Ground-state bootstrap of two coupled Kerr oscillators and one linear mode

Bosonic modes a, b and c have, with no cut-off on the number of quanta,
  H = a†²a² + b†²b² + c†c + 0.5(a†²b + b†a²) + 0.5(a†²c + c†a²).
Bound its lowest eigenvalue E₀ on both sides.

Bounds, including derived ones, are rounded outwards (lower ones down, upper ones up). Widths and growth factors come from the printed numbers.

H conserves a†a + 2b†b + 2c†c. Means are taken in a ground state, averaged over all phase rotations that fix H and complex conjugation, so they are real. The equations of motion are
  [a, H] = 2a†a² + a†b + a†c
  [b, H] = 2b†b² + 0.5a²
  [c, H] = 0.5a² + c
Stationarity, ⟨[O, H]⟩ = 0, gives
  O = b†a²: 4⟨a†b†a³⟩ − 2⟨b†²a²b⟩ − 0.5⟨a†²a²⟩ + 2⟨a†b†ab⟩ + 2⟨a†c†ab⟩ + 2⟨b†a²⟩ + ⟨b†b⟩ + ⟨c†b⟩ = 0
  O = c†a²: 4⟨a†c†a³⟩ − 0.5⟨a†²a²⟩ + 2⟨a†c†ab⟩ + 2⟨a†c†ac⟩ + ⟨c†a²⟩ + ⟨c†b⟩ + ⟨c†c⟩ = 0
No operator lowers the ground energy, so ⟨O†[H, O]⟩ ≥ 0:
  O = a: −2⟨a†²a²⟩ − ⟨b†a²⟩ − ⟨c†a²⟩ ≥ 0
  O = a†: 2⟨a†²a²⟩ + ⟨b†a²⟩ + ⟨c†a²⟩ + 4⟨a†a⟩ ≥ 0
  O = b: −2⟨b†²b²⟩ − 0.5⟨b†a²⟩ ≥ 0
  O = b†: 2⟨b†²b²⟩ + 0.5⟨b†a²⟩ + 4⟨b†b⟩ ≥ 0
  O = a†a: −2⟨b†a²⟩ − 2⟨c†a²⟩ ≥ 0
  O = a†b: 2⟨a†²b†a²b⟩ − 2⟨a†b†²ab²⟩ − 0.5⟨a†b†a³⟩ + ⟨b†²a²b⟩ + ⟨b†c†a²b⟩ + 4⟨a†b†ab⟩ − 2⟨b†²b²⟩ − 0.5⟨b†a²⟩ ≥ 0

For a short certificate, H equals −0.34 + 0.665(b†²)(b²) + Σ v†Gv, where the positive pivots of G's Gaussian elimination show that it is a sum of squares:
  v = (b†b, 1), G = [0.335, −0.3345; −0.3345, 0.34], pivots ≈ 0.34, 0.0060
    v†Gv = 0.335b†²b² − 0.334b†b + 0.34
  v = (a², c, b), G = [1, 0.5, 0.5; 0.5, 1, 0; 0.5, 0, 0.334], pivots ≈ 1.0, 0.75, 6.7×10⁻⁴
    v†Gv = a†²a² + 0.5(a†²b + b†a²) + 0.5(a†²c + c†a²) + 0.334b†b + c†c
So E₀ ≥ −0.34.

By themselves, squares O†O with O above weight 2 add nothing, since their leading terms can't cancel. They count in the rows that impose both ⟨O†O⟩ ≥ 0 and ⟨O†[H, O]⟩ ≥ 0. The weights are 1 for a and b and 2 for c. The table has the least and greatest ⟨H⟩ that the constraints allow, for all O up to a weight, from exactly checked semidefinite duals. The width between them is relative to 0.264, the best upper bound's gain over the best coherent state, whose energy is about −0.028. The solver failed at weight 3.

constraints | free moments | lower | upper | width | seconds
squares only | 9 | −0.334 | none | — | 0.07
both, weight 2 | 14 | −0.334 | −0.0004 | 1.3 | 0.2
both, weight 4 | 68 | −0.292306950 | −0.259 | 0.13 | 2
both, weight 5 | 115 | −0.292306950 | −0.292306949 | 3.8×10⁻⁹ | 7

A trial state with 18 oscillator states a mode gives E₀ ≤ −0.292306949. With constraints left out at weight 4, and a looser tolerance that alone can cost up to 3×10⁻⁹, each bound's distance from the opposite end of the best interval, [−0.292306950, −0.292306949], grows by the factor in brackets:

restriction | lower | upper
O above weight 2 only annihilates | −0.324 (×3.2×10⁷) | −0.019 (×8.2)
O above weight 2 has at most one creation operator | −0.292306950 (×1.0) | −0.019 (×8.2)
no O above weight 2 mixes modes | −0.2991 (×6.8×10⁶) | −0.005 (×8.6)
⟨O†O⟩ only to weight 3 | −0.292306951 (×2.0) | −0.203 (×2.7)

With ⟨H⟩ at most the trial state's energy, the constraints bound other means, beside uncertified values.

mean of | certified at weight 4 | an optimum with squares only
a†a | [1.10280, 1.10281] | 1.22
b†b | [0.90242, 0.90243] | 1.00
c†c | [0.04616, 0.04617] | 0.11
a†²a² | [0.30842, 0.30843] | 0.44
a†b†ab | [0.90242, 0.90243] | 1.22

The best coherent state, rounded to a = 0.5, b = −0.4 and c = −0.1, gives E₀ ≤ −0.026. On the Fock states |1, 0, 1⟩, |1, 1, 0⟩, |3, 0, 0⟩,
  H = [1, 0, 0.5√6; 0, 0, 0.5√6; 0.5√6, 0.5√6, 6],
and the vector (0.23, 1, −0.24) gives E₀ ≤ −0.29229. The ratio ⟨a†²a²⟩/⟨a†a⟩² is in [0.2535, 0.2537], so the number distribution is narrower than Poisson's. The covariance of a†a and b†b is negative, in [−0.09279, −0.09275].